Error bounds on the number of promoted electrons in CCCO

CCCO is linear, in the order C–C′–C″–O along z. It has C–C′ = 1.28 Å, C′–C″ = 1.30 Å and C″–O = 1.15 Å. Ĥ is the Coulomb Hamiltonian of 10 electrons (16 more are frozen) in 9 orbitals: 1π⁴ 9σ² 2π⁴ of Hartree–Fock (RHF) in cc-pVDZ, and the span of their 4 most occupied MP2 natural virtuals. Its rounded integrals define a finite-basis problem, not the continuum one. Energies are in mEh, with totals counted from E(RHF) = −188.343 Eh. The Fock levels are 1π −686 (61% on O), 9σ −485 (94% on C), 2π −434 (57% on C′), 3π 97 (53% on C) and 4π 437 (38% on C′). Percentages are uncertified weights of orbitals on atoms and, below, of vectors in excitations i → a of the RHF determinant (only the largest are listed).

ψ is the lowest of 1500 ¹A₁ states (in C₂v), and A is the number of promoted electrons, the total occupation of the orbitals that RHF leaves empty. Operators are projected on these states. Enclose ⟨A⟩ in ψ from the means E, a and standard deviations σ, Δ of Ĥ, A in trial states φ: Ritz vectors in the Hartree–Fock determinant's Krylov spaces. A sharp floor under the second level may be used. Bounds are rounded outwards. Widths are taken from the printed bounds; other table entries, intermediate steps and diagnostics use unrounded values.

As an exception, ratios quoted in the text come from the printed numbers. Bounds on sin θ are rounded up, and the worst-case cos θ down.

The one-electron matrix of A has the rounded eigenvalues 0 (×5), 1 (×4). Filling the unrounded ones from either end with 5 pairs gives A₋ = 0 ≤ A ≤ A₊ = 8. The determinant is an eigenstate of A, with Δ = 0, and its σ² = 408² is 24% 2π² → 3π², 19% 1π² → 3π 4π and 19% 2π² → 4π². The second ¹A₁ level (88% 2π → 3π), rounded down, is β = 84. A verified Cholesky factorization of Ĥ − β plus a rank-one term proves that only ψ lies below it (this step needs the whole matrix, and is not timed below).

Write ψ = φ cos θ + χ sin θ, with χ ⊥ φ. Any admixture of levels above β adds to the spread of φ's energy, so (Temple, Eckart) tan θ ≤ σ/(β − E), which for Krylov 2 is 198.3/(84 + 106.1): at worst, sin θ = 0.722 and cos θ = 0.6918. If B ⪰ 0 has mean b in φ, Cauchy–Schwarz gives ⟨B⟩ ≥ ⟨ψ|B|φ⟩²/b ≥ (b cos θ − Δ sin θ)²/b for a positive bracket (Weinhold). Here a = 0.127 and Δ = 0.4871. For B = A the bracket is 0.127×0.6918 − 0.4871×0.722 = −0.264, which adds nothing to A₋. For B = 8 − A the bracket is 7.873×0.6918 − 0.4871×0.722 = 5.095, so ⟨A⟩ ≤ 8 − 5.095²/7.873 ≈ 4.71.

The same steps for each trial state, with the milliseconds taken to find it, give:
φ | dimension | ms | E | σ | a | Δ | sin θ ≤ | lower | upper
RHF | 1 | <0.1 | 0.0 | 408 | 0.000 | 0 | 0.980 | A₋ | 7.68
Krylov 2 | 2 | 4 | −106.1 | 198 | 0.127 | 0.487 | 0.722 | A₋ | 4.71
Krylov 4 | 4 | 10 | −129.7 | 66.1 | 0.225 | 0.668 | 0.296 | A₋ | 1.28
Krylov 6 | 6 | 13 | −132.1 | 20.7 | 0.241 | 0.681 | 0.0954 | 0.12 | 0.44
Krylov 8 | 8 | 18 | −132.3 | 11.3 | 0.243 | 0.682 | 0.0521 | 0.17 | 0.34
Krylov 12 | 12 | 24 | −132.4 | 1.31 | 0.243 | 0.682 | 0.00606 | 0.234 | 0.252
Krylov 16 | 16 | 29 | −132.4 | 0.148 | 0.2430 | 0.682 | 0.000686 | 0.2421 | 0.2440
Krylov 24 | 24 | 43 | −132.4 | 0.00239 | 0.243041 | 0.682 | 1.11×10⁻⁵ | 0.243026 | 0.243057

Every other configuration has A ≥ 1, so the RHF determinant has a weight of at least 0.756943 in ψ. The width at Krylov 24 is 0.013% of 0.243, the distance from RHF's 0 to the uncertified true 0.243.

Diagonalization (uncertified) gives E₀ = −132.35 and ⟨A⟩ = 0.2430416, and locates the slack. For some of the trial states, the table compares the bound on sin θ that an exact E₀ would allow with the true value, and then shows what the error χ is made of and how much it changes ⟨A⟩:
φ | E − E₀ | Eckart's √((E − E₀)/(β − E₀)) | true sin θ | χ | unsigned cosine of χ and (A − a)φ | linear term, sin 2θ ⟨χ, Aφ⟩ | ⟨A⟩ − a
Krylov 2 | 26 | 0.35 | 0.17 | 51% doubles | 0.35 | 0.056 | 0.12
Krylov 4 | 2.6 | 0.12 | 0.057 | 39% doubles | 0.16 | 0.012 | 0.018
Krylov 6 | 0.29 | 0.037 | 0.020 | 47% singles | 0.061 | 0.0017 | 0.0024
Krylov 8 | 0.057 | 0.017 | 0.0083 | 44% doubles | 0.031 | 0.00036 | 0.00048
Krylov 12 | 0.0011 | 0.0023 | 0.0012 | 50% doubles | 0.0071 | −1.1×10⁻⁵ | −8.7×10⁻⁶

At Krylov 4, the bound on sin θ is 5.2 times the truth: it allows for an error only 216 above E₀, while the root-mean-square excitation is 1160.

With Krylov 24's sin θ ≤ 1.11×10⁻⁵, other observables are bounded too:
observable | range | RHF | a | Δ | lower | upper
electron repulsion, Σ1/r_ij over pairs of the 10 active electrons (in Eh) | [13.8, 19.86] | 14.3634 | 14.130323 | 0.396 | 14.130314 | 14.130333
kinetic energy, ½Σp² over the 10 active electrons (in Eh) | [12.2, 24.8] | 15.3206 | 15.387126 | 1.74 | 15.387087 | 15.387165

Varying C′–C″, with new orbitals, Krylov 24 gives:
C′–C″ | β − E | σ | sin θ ≤ | range | a | Δ | lower | upper
1.10 Å | 214 | 0.00363 | 1.70×10⁻⁵ | [0, 8] | 0.243838 | 0.679 | 0.243815 | 0.243862
1.30 Å | 216 | 0.00239 | 1.11×10⁻⁵ | [0, 8] | 0.243041 | 0.682 | 0.243026 | 0.243057
1.50 Å | 221 | 0.00287 | 1.31×10⁻⁵ | [0, 8] | 0.236741 | 0.676 | 0.236723 | 0.236759
1.80 Å | 273 | 0.00118 | 4.34×10⁻⁶ | [0, 8] | 0.226628 | 0.663 | 0.226622 | 0.226634

So ⟨A⟩ falls at each step from 1.10 Å to 1.80 Å.